Critical couplings of the well e^(−r) (1 − 2e^(−r))², from Birman–Schwinger traces

In the continuum in three dimensions, H = −∇² − g v(r) (ħ = 1, mass ½), with v(r) = e^(−r) (1 − 2e^(−r))². Bound states with ℓ = 0 appear at couplings g₁ < g₂ < …. Bound the first two from the sums Tₙ = Σⱼ gⱼ⁻ⁿ, then repeat for v multiplied by e^(−r) and for v multiplied by r.

Bounds are rounded outwards (lower ones down, upper ones up). Percentages come from the printed numbers.

At zero energy the reduced radial function obeys f″ = −g v f. Starting from f(∞) = 1, it is regular when the Jost function D(g) = f(0) vanishes. In f = Σ(−g)ⁿfₙ, with f₀ = 1, each fₙ₊₁ is v fₙ integrated twice from infinity. With D = Σ(−g)ⁿdₙ:

v f₀ = e^(−r) − 4e^(−2r) + 4e^(−3r)
f₁ = e^(−r) − e^(−2r) + 4e^(−3r)/9
d₁ = 1 − 1 + 4/9 = 4/9 ≈ 0.4444444
v f₁ = e^(−2r) − 5e^(−3r) + 76e^(−4r)/9 − 52e^(−5r)/9 + 16e^(−6r)/9
f₂ = e^(−2r)/4 − 5e^(−3r)/9 + 19e^(−4r)/36 − 52e^(−5r)/225 + 4e^(−6r)/81
d₂ = 1/4 − 5/9 + 19/36 − 52/225 + 4/81 = 82/2025 ≈ 0.04049383
v f₂ = e^(−3r)/4 − 14e^(−4r)/9 + 15e^(−5r)/4 − 1027e^(−6r)/225 + 6247e^(−7r)/2025 − 2272e^(−8r)/2025 + 16e^(−9r)/81
f₃ = e^(−3r)/36 − 7e^(−4r)/72 + 3e^(−5r)/20 − 1027e^(−6r)/8100 + 6247e^(−7r)/99225 − 71e^(−8r)/4050 + 16e^(−9r)/6561
d₃ = 1/36 − 7/72 + 3/20 − 1027/8100 + 6247/99225 − 71/4050 + 16/6561 = 104879/64297800 ≈ 0.001631144
d₄ ≈ 0.00003729889, d₅ ≈ 5.494632×10⁻⁷

Decimals are shown rounded, and later steps use unrounded values. D is the determinant Π(1 − g/gⱼ) of a positive kernel, so T₁ = d₁, T₂ = d₁T₁ − 2d₂, and so on by Newton's identities:

T₂ = 16/81 − 164/2025 = 236/2025 ≈ 0.11654321
T₃ = 944/18225 − 328/18225 + 104879/21432600 = 165859/4286520 ≈ 0.038693159
T₄ ≈ 0.017196960 − 0.004719281 + 0.000724953 − 0.000149196 ≈ 0.013053436
T₅ ≈ 0.0044109621

Positivity means Tₙ^(−1/n) < g₁ < Tₙ₋₁/Tₙ. By Bonferroni's inequalities, the first zero of D cut off at order n is a lower bound for odd n and an upper one for even n. A validated node count gives 2.9586663 < g₁ < 2.9586664, and brackets give each printed bound's relative error, from the middle of that interval.

n | Tₙ^(−1/n) | Tₙ₋₁/Tₙ | zero at order n
1 | 2.25 (24%) | none | 2.25 (24%)
2 | 2.929 (1.0%) | 3.82 (29%) | 3.16 (6.8%)
3 | 2.9565 (0.073%) | 3.012 (1.8%) | 2.947 (0.39%)
4 | 2.95848 (0.0063%) | 2.9643 (0.19%) | 2.95917 (0.017%)
5 | 2.958648 (0.00062%) | 2.95932 (0.022%) | 2.958651 (0.00052%)

Four traces also define a 2×2 Ritz problem, (T₁ − gT₂)(T₃ − gT₄) = (T₂ − gT₃)², or g² − 53.55014g + 149.8058 = 0. Its roots G₁ ≈ 2.96124 and G₂ ≈ 50.589 give g₁ ≤ 2.9613, 2.1 times closer than T₃/T₄, and g₂ ≤ 50.6. Taking G₂⁻⁴ ≈ 1.53×10⁻⁷ out of T₄ raises that trace's bound from 2.958481 to g₁ ≥ 2.958489, which removes 4.3% of its error. Taking G₁⁻² ≈ 0.11404 out of T₂ gives g₂ ≥ 19.9, which is 16% below the node count's g₂ ≈ 23.705.

For v multiplied by e^(−r):
v f₀ = e^(−2r) − 4e^(−3r) + 4e^(−4r)
f₁ = e^(−2r)/4 − 4e^(−3r)/9 + e^(−4r)/4
d₁ = 1/4 − 4/9 + 1/4 = 1/18 ≈ 0.05555556
v f₁ = e^(−4r)/4 − 13e^(−5r)/9 + 109e^(−6r)/36 − 25e^(−7r)/9 + e^(−8r)
f₂ = e^(−4r)/64 − 13e^(−5r)/225 + 109e^(−6r)/1296 − 25e^(−7r)/441 + e^(−8r)/64
d₂ = 1/64 − 13/225 + 109/1296 − 25/441 + 1/64 = 2819/3175200 ≈ 0.0008878181
v f₂ = e^(−6r)/64 − 433e^(−7r)/3600 + 6119e^(−8r)/16200 − 247753e^(−9r)/396900 + 147025e^(−10r)/254016 − 2041e^(−11r)/7056 + e^(−12r)/16
f₃ = e^(−6r)/2304 − 433e^(−7r)/176400 + 6119e^(−8r)/1036800 − 247753e^(−9r)/32148900 + 5881e^(−10r)/1016064 − 2041e^(−11r)/853776 + e^(−12r)/2304
d₃ = 63637/10161676800 ≈ 6.262451×10⁻⁶
d₄ ≈ 2.473029×10⁻⁸
T₂ = 1/324 − 2819/1587600 = 2081/1587600 ≈ 0.001310784
T₃ = 2081/28576800 − 2819/57153600 + 63637/3387225600 ≈ 0.00004228543
T₄ ≈ 2.3491908×10⁻⁶ − 1.1637374×10⁻⁶ + 3.479139×10⁻⁷ − 9.89212×10⁻⁸ ≈ 1.434446×10⁻⁶
Then g² − 263.1984g + 6844.924 = 0, so 28.897 ≤ g₁ ≤ 29.26 and, from T₂, 83.7 ≤ g₂ ≤ 234.

For v multiplied by r:
v f₀ = r e^(−r) − 4r e^(−2r) + 4r e^(−3r)
f₁ = (2 + r)e^(−r) − (1 + r)e^(−2r) + (8/27 + 4r/9)e^(−3r)
d₁ = 2 − 1 + 8/27 = 35/27 ≈ 1.296296
v f₁ = (2r + r²)e^(−2r) − (9r + 5r²)e^(−3r) + (332r/27 + 76r²/9)e^(−4r) − (140r/27 + 52r²/9)e^(−5r) + (32r/27 + 16r²/9)e^(−6r)
f₂ = (7/8 + r + r²/4)e^(−2r) − (28/27 + 47r/27 + 5r²/9)e^(−3r) + (503/864 + 35r/27 + 19r²/36)e^(−4r) − (2336/16875 + 1324r/3375 + 52r²/225)e^(−5r) + (14/729 + 16r/243 + 4r²/81)e^(−6r)
d₂ = 7/8 − 28/27 + 503/864 − 2336/16875 + 14/729 = 4387321/14580000 ≈ 0.3009136
d₃ ≈ 0.02849740, d₄ ≈ 0.001464420
T₂ = 1225/729 − 4387321/7290000 = 873631/810000 ≈ 1.078557
T₃ = 6115417/4374000 − 30711247/78732000 + 61088818556953/714554310960000 ≈ 1.093548
T₄ ≈ 1.417562 − 0.3245525 + 0.03694107 − 0.005857679 ≈ 1.124093
Then g² − 16.77872g + 15.36329 = 0, so 0.971182 ≤ g₁ ≤ 0.97195 and, from T₂, 7.07 ≤ g₂ ≤ 15.81.

In these two cases node counts give g₁ ≈ 28.948 and 0.971232, and g₂ ≈ 99.184 and 8.0448, so g₂/g₁ goes from 8.01 to 3.43 and 8.28. Bargmann's 1/T₁ now falls short of g₁ by 38% and 21%, and T₂^(−1/2) by 4.6% and 0.86%.